A Delsarte–Yudin test of the axes through the 3-element subsets of 6 objects as a ground state of exp(−2r²) on ℝP⁴

N = 10 undirected axes in ℝ⁵ act as classical particles. Two at an angle θ have the distance r = sin θ. The energy E sums exp(−2r²) over all 45 pairs, and E₀ is its minimum. The candidate is the axes through the vectors in ℝ⁶ with 3 entries 3 and 3 entries −3, normalized, in the hyperplane of zero sum.

Bounds are rounded outwards (lower ones down, upper ones up).

Each has squared length 54. Moving j of the positive entries, in C(3, j) C(3, j) ways, lowers the dot product by 36j, so the inner product of the unit vectors is 1 − (2/3)j. Opposite points share an axis, so the counts at ± each inner product are added and halved.

With t = cos²θ, a pair has f(t) = exp(2t − 2). The zonal polynomials of ℝP⁴ are P₁ = (5t − 1)/4, P₂ = (21t² − 14t + 1)/8, P₃ = (429t³ − 495t² + 135t − 5)/64, … Decimals are calculated from unrounded values, and then rounded.
t | partners n | f | P₁ | P₂ | P₃
1/9 | 9 | 0.1690133 | −1/9 | −1/27 | 17/243
So E/N = ½ Σ n f = 0.7605599. The candidate's structure factors S_k = 1 + Σ n P_k are S₁ = 0, S₂ = 2/3, S₃ = 44/27, so it's a 1-design. Any configuration's S_k are sums of squares, and for h = Σ c_k P_k,
2E/N = 10c₀ − h(1) + Σ n (f − h) + Σ_(k≥1) c_k S_k.
A bound needs h ≤ f and c₁, c₂, … ≥ 0.

Equality needs h to touch f at the candidate's value of t, tangentially. That takes degree 1, which the design's strength covers. At t = 1/9, f = 0.1690133 and f′ = 0.3380266, so the tangent is h = 0.1990601 + 0.2704213 P₁. The slack f − h = (t − 1/9)² f⁽²⁾(ξ)/2 is nonnegative, like every derivative of f.

Hence E₀/N ≥ (10c₀ − h(1))/2 ≈ (10 × 0.1990601 − 0.4694814)/2. Both slack sums vanish exactly on the candidate, so it is a ground state, and 0.760559 ≤ E₀/N ≤ 0.760560. Newton's products have no negative coefficient on P₁, P₂, …, so the proof works for every f with nonnegative derivatives: the candidate is universally optimal in Cohn and Kumar's sense.